Sharing out the kinetic energy in H₆⁵⁺ as a piece of the triangular lattice

Nuclei 1–6, each of charge 1, are fixed in the xy plane at (0,0), (2,0), (2,2), (3,1), (5,1) and (7,1), with x in units of 0.5 and y in units of 0.5√3. An electron in ℝ³, at distances r₁, …, r₆ from them, has H = −½Δ − 1/r₁ − … − 1/r₆ in atomic units. How well do fragments of fewer than 6 nuclei bound its ground energy E from below?

Bounds are rounded outwards (lower ones down, upper ones up). Gaps, and the percentages of them closed, come from the printed bounds.

The point group is Cs, and no two sites are equivalent. The distances are
site | to 1 | to 2 | to 3 | to 4 | to 5 | to 6
1 | 0 | 1 | 2 | 1.73 | 2.65 | 3.61
2 | 1 | 0 | 1.73 | 1 | 1.73 | 2.65
3 | 2 | 1.73 | 0 | 1 | 1.73 | 2.65
4 | 1.73 | 1 | 1 | 0 | 1 | 2
5 | 2.65 | 1.73 | 1.73 | 1 | 0 | 1
6 | 3.61 | 2.65 | 2.65 | 2 | 1 | 0

If H is an average of Hamiltonians with charges on fewer sites, E is at least the average of their ground energies, since H's ground state is a trial state for each of these fragments. Single atoms do best with charge 6 each and the weights 1/6, 1/6, 1/6, 1/6, 1/6 and 1/6, which gives E ≥ −18. For more sites, a search with linear programs picks weights, and charges in steps of 0.5. Beyond pairs it skips some sets of sites, favouring the most spread out. Pairs are certified in spheroidal coordinates, larger fragments by Birman–Schwinger.

With nearest-neighbour pairs:
−½Δ − 3/r₁ − 3/r₂ (sites 1 apart) ≥ −8.199, weight 1/3
−½Δ − 3/r₃ − 3/r₄ (sites 1 apart) ≥ −8.199, weight 1/3
−½Δ − 3/r₅ − 3/r₆ (sites 1 apart) ≥ −8.199, weight 1/3
The charges add up: (1/3)(3) = 1 on {1}; (1/3)(3) = 1 on {2}; (1/3)(3) = 1 on {3}; (1/3)(3) = 1 on {4}; (1/3)(3) = 1 on {5}; (1/3)(3) = 1 on {6}. So E ≥ −(1/3)(8.199) − (1/3)(8.199) − (1/3)(8.199) ≥ −8.199.

With all pairs:
−½Δ − 3/r₁ − 3/r₅ (sites 2.65 apart) ≥ −5.659, weight 1/3
−½Δ − 3/r₂ − 3/r₃ (sites 1.73 apart) ≥ −6.425, weight 1/3
−½Δ − 3/r₄ − 3/r₆ (sites 2 apart) ≥ −6.108, weight 1/3
The charges add up: (1/3)(3) = 1 on {1}; (1/3)(3) = 1 on {2}; (1/3)(3) = 1 on {3}; (1/3)(3) = 1 on {4}; (1/3)(3) = 1 on {5}; (1/3)(3) = 1 on {6}. So E ≥ −(1/3)(5.659) − (1/3)(6.425) − (1/3)(6.108) ≥ −6.064.

With triples:
−½Δ − 2/r₁ − 2/r₄ − 2/r₆ (sites 1.73, 3.61, 2 apart) ≥ −4.264, weight 1/2
−½Δ − 2/r₂ − 2/r₃ − 2/r₅ (sites 1.73, 1.73, 1.73 apart) ≥ −4.823, weight 1/2
The charges add up: (1/2)(2) = 1 on {1}; (1/2)(2) = 1 on {2}; (1/2)(2) = 1 on {3}; (1/2)(2) = 1 on {4}; (1/2)(2) = 1 on {5}; (1/2)(2) = 1 on {6}. So E ≥ −(1/2)(4.264) − (1/2)(4.823) ≥ −4.544.

With quadruples:
−½Δ − 1.5/r₁ − 1.5/r₂ − 2/r₃ − 2/r₅ (sites 1, 2, 2.65, 1.73, 1.73, 1.73 apart) ≥ −5.270, weight 1/11
−½Δ − 1/r₁ − 1/r₂ − 1.5/r₄ − 2/r₆ (sites 1, 1.73, 3.61, 1, 2.65, 2 apart) ≥ −3.812, weight 2/11
−½Δ − 1/r₁ − 1/r₂ − 2/r₄ − 2/r₆ ≥ −4.657, weight 1/22
−½Δ − 1.5/r₁ − 1/r₃ − 1.5/r₄ − 2/r₆ (sites 2, 1.73, 3.61, 1, 2.65, 2 apart) ≥ −3.998, weight 2/11
−½Δ − 2/r₁ − 2/r₄ − 1/r₅ − 1/r₆ (sites 1.73, 2.65, 3.61, 1, 2, 1 apart) ≥ −4.713, weight 2/11
−½Δ − 2/r₂ − 2/r₃ − 2/r₅ (sites 1.73, 1.73, 1.73 apart) ≥ −4.823, weight 7/22
The charges add up: (1/11)(1.5) + (2/11)(1) + (1/22)(1) + (2/11)(1.5) + (2/11)(2) = 1 on {1}; (1/11)(1.5) + (2/11)(1) + (1/22)(1) + (7/22)(2) = 1 on {2}; (1/11)(2) + (2/11)(1) + (7/22)(2) = 1 on {3}; (2/11)(1.5) + (1/22)(2) + (2/11)(1.5) + (2/11)(2) = 1 on {4}; (1/11)(2) + (2/11)(1) + (7/22)(2) = 1 on {5}; (2/11)(2) + (1/22)(2) + (2/11)(2) + (2/11)(1) = 1 on {6}. So E ≥ −(1/11)(5.270) − (2/11)(3.812) − (1/22)(4.657) − (2/11)(3.998) − (2/11)(4.713) − (7/22)(4.823) ≥ −4.503.

All 6 nuclei together, with 9 Sturmian shells each, give −4.261 ≤ E ≤ −4.250 in 1.6 s. Gaps are measured from −4.250.
fragments | site sets tried | lower | gap/(−E) | previous gap closed | added time
atoms | 6 | −18 | 324% | – | –
nearest-neighbour pairs | 5 | −8.199 | 93% | 71% | 0.1 s
all pairs | 15 | −6.064 | 43% | 54% | 0.3 s
triples | 9 | −4.544 | 6.9% | 84% | 6.0 s
quadruples | 7 | −4.503 | 6.0% | 14% | 29 s

By weight, the chosen pairs are 2.13 apart, against 1.83 over all 15 pairs. Searching again without one pair takes −6.064 to −6.170 for {1,5}, −6.170 for {2,3} and −6.170 for {4,6}. The pair bound lets each fragment choose its own state, with these uncertified moments:
state | ⟨−½Δ⟩ | ⟨1/r⟩ at 1 | ⟨1/r⟩ at 2 | ⟨1/r⟩ at 3 | ⟨1/r⟩ at 4 | ⟨1/r⟩ at 5 | ⟨1/r⟩ at 6
{1,5}, charges 3, 3 | 4.37 | 1.67 | – | – | – | 1.67 | –
{2,3}, charges 3, 3 | 4.00 | – | 1.74 | 1.74 | – | – | –
{4,6}, charges 3, 3 | 4.13 | – | – | – | 1.71 | – | 1.71
all 6 | 1.2 | 0.641 | 1.04 | 0.880 | 1.44 | 0.974 | 0.528
On average they pay 4.17 of kinetic energy for 10.2 of attraction, where the real state pays 1.2 for 5.5.

The nuclei repel by at least 9.720, so the −8.199 from nearest-neighbour pairs, unlike the atoms' bound, puts this geometry above −0.5, the energy of hydrogen and 5 distant bare nuclei.